Ground state of 6 particles with the Coulomb repulsion 1/r on a cone

6 identical classical particles lie on the cone z = 2ρ, ρ ≤ 1 (ρ is the distance from the z axis). Each of the 15 pairs adds v = 1/r, with r the straight-line distance. Enclose the lowest energy E₀ over all configurations.

Bounds, including the cost of any other n, are rounded outwards (lower ones down, upper ones up). Gaps come from the printed bounds.

The tangent in r² at r = 1.94 gives v ≥ 0.77319 − 0.068481r² (rounded outwards). All points lie in a ball of squared radius 1.5625, so Σ_pairs r² ≤ 56.25, and E₀ ≥ 7.74. A regular 6-gon at ρ = 1 has the distances 1, 1.732, 2. Unrounded, they give v = 1.00, 0.577, 0.500, so E₀ ≤ 10.97.

The best of 600 numerical descents (point group C5v), with its particles grouped by place on the meridian, and with distances and energies from the unrounded positions:
particles | ρ | z | azimuths φ (°) | nearest r | Σv within
1 | 0 | 0 | – | 2.236 | 0
5 | 1 | 2 | 0 72 144 216 288 | 1.176 | 6.881910
Pairs between rows add 2.236068. The total, verified and rounded up, gives E₀ ≤ 9.117978.

Let K(x, x′) = Σ_m K_m(s, s′) cos m(φ − φ′), s being the place on the meridian. If each K_m is a positive semidefinite form in a few functions of s, then Σ_ij K, with i = j included, is a sum of squares. Subtracting it and sharing the one-body terms among the pairs gives E₀ ≥ 15 min [v − 2K(x, x′) + W(x) + W(x′)] with W = −K(x, x)/5. With functions adapted to the trial configuration above, a semidefinite program picks K at sampled positions, and the minimum is then bounded rigorously on small cells that cover all positions. Its dual, the relaxed optimum, is a pair distribution that no configuration need have. The table gives its (uncertified) particle count and mean z in zones cut midway between the rows above. Gaps are relative to 6a|v′(a)| = 5.08, with a = 1.18 the median nearest distance.
functions for m = 0, 1, … | relaxed optimum | lower bound | gap | seconds
3 1 | 1.01 at ≈0, 4.99 at 2 | 8.559 | 11% | 4.0
4 2 1 | 1.1 at 0.01, 4.9 at 1.99 | 8.989 | 2.5% | 4.0
5 3 2 1 1 | 1.12 at 0.09, 4.88 at 2 | 9.11512 | 0.056% | 4.5
7 5 4 2 2 1 1 | 1.1 at 0.08, 4.9 at 2 | 9.11586 | 0.042% | 5.2
10 8 6 5 4 3 2 2 1 1 | 1.05 at 0.04, 4.95 at 2 | 9.116944 | 0.020% | 4.5

A harmonic costs nothing on a thin ring where its own sum vanishes. On the trial's largest row, the unrounded angles give Σ_ij cos m(φ − φ′) = 0, 0, 0, 0, 25, 0, 0, 0, 0 for m = 1 to 9. Most of the best kernel's gap of 0.001034 is lost in passing from sampled positions to whole cells.

The number n of particles with z < 1 is 1 in the trial and 1.05 in the best kernel's relaxed optimum. Once n is fixed, pairs with two, one or no particles there can have separate minima. For n = 1 a new kernel gives 5 × 0.566693752 + 10 × 0.628443343 ≥ 9.117902. One more kernel is made for n = 0 and one for n = 2 to 6 together (15 s in all), and each n takes the best bound from any kernel, the earlier ones included:
n | E, at least
0 | 10.268857
1 | 9.117902
2 | 9.235189
3 | 9.649872
4 to 6 | 10.013866
Every ground state thus has n = 1, and any other n costs at least 0.11 more. In all, 9.117902 ≤ E₀ ≤ 9.117978, a gap of 0.0015% against the tangent's 27%.